A Coulomb centre in an anisotropic trap

(a) A particle in three dimensions has H = p₁² + p₂² + p₃² − 4/r + x²/4 + y²/4 + z², with ħ = 1 and momenta p₁, p₂, p₃ along x, y, z. Enclose its lowest energy E₀.
(b) As in (a), with H = p₁² + p₂² + p₃² − 4/r + x²/4 + 4y² + z².

Bounds are rounded outwards (lower ones down, upper ones up). Gaps and percentages come from the rounded numbers as printed.

(a) Split the coefficient of pᵢ² as sᵢ² + tᵢ². Expanding Σ‖(sᵢ∂ᵢ + κxᵢ/r)ψ‖² ≥ 0 gives Σsᵢ²pᵢ² ≥ (κ/r)Σsᵢ(1 − xᵢ²/r²) − κ², and the last sum is at least that of the two smallest sᵢ, so κ can be set to cancel the Coulomb term. The rest of each kinetic term goes to the trap, as t²p² + w²x² ≥ tw.

All of the kinetic energy: s = (1, 1, 1) needs κ = 4/(1 + 1) = 2, so E₀ ≥ −4.

One share for all axes: s = (24/25, 24/25, 24/25) leaves t = (7/25, 7/25, 7/25), and needs κ = 4/(24/25 + 24/25) = 25/12, so E₀ ≥ −625/144 + 7/50 + 7/50 + 7/25 = −13609/3600 > −3.781.

A radial state sees the averages over the axes, (−∇² + V) with V = r²/2 − 4/r; call the bracket's lowest level ε. The state ψ = e^(−ar) has ⟨rⁿ⁺¹⟩/⟨rⁿ⟩ = (n + 3)/(2a), and kinetic energy a². So ⟨−∇² + V⟩ = a² + 3/(2a²) − 4a, which has a minimum near a = 2.15, and a = 9/4 gives ε ≤ 81/16 + 8/27 − 9 = −1573/432 < −3.641. Hence E₀ ≤ ε ≤ −1573/432 < −3.641.

So −3.781 ≤ E₀ ≤ −3.641, a gap of 3.1% of the kinetic energy (4.56). Numerically (uncertified) E₀ ≈ −3.6724. On the same scale the lower bounds −4.000 and −3.781 miss it by 7.2% and 2.4%, and the upper by 0.69%.

(b) All of the kinetic energy: s = (1, 1, 1) needs κ = 4/(1 + 1) = 2, so E₀ ≥ −4.

One share for all axes: s = (12/13, 12/13, 12/13) leaves t = (5/13, 5/13, 5/13), and needs κ = 4/(12/13 + 12/13) = 13/6, so E₀ ≥ −169/36 + 5/26 + 10/13 + 5/13 = −1567/468 > −3.35.

A share for each axis: s = (24/25, 12/13, 24/25) leaves t = (7/25, 5/13, 7/25), and needs κ = 4/(12/13 + 24/25) = 325/153, so E₀ ≥ −105625/23409 + 7/50 + 10/13 + 7/25 > −3.33.

A radial state sees the averages over the axes, (−∇² + V) with V = 7r²/4 − 4/r; call the bracket's lowest level ε. The state ψ = e^(−ar) has ⟨rⁿ⁺¹⟩/⟨rⁿ⟩ = (n + 3)/(2a), and kinetic energy a². So ⟨−∇² + V⟩ = a² + 21/(4a²) − 4a, which has a minimum near a = 2.39, and a = 5/2 gives ε ≤ 25/4 + 21/25 − 10 = −291/100 = −2.91. Hence E₀ ≤ ε ≤ −291/100 = −2.91.

So −3.33 ≤ E₀ ≤ −2.91, a gap of 7.8% of the kinetic energy (5.38). Numerically (uncertified) E₀ ≈ −3.053. On the same scale the lower bounds −4.00, −3.35 and −3.33 miss it by 18%, 5.5% and 5.1%, and the upper by 2.7%.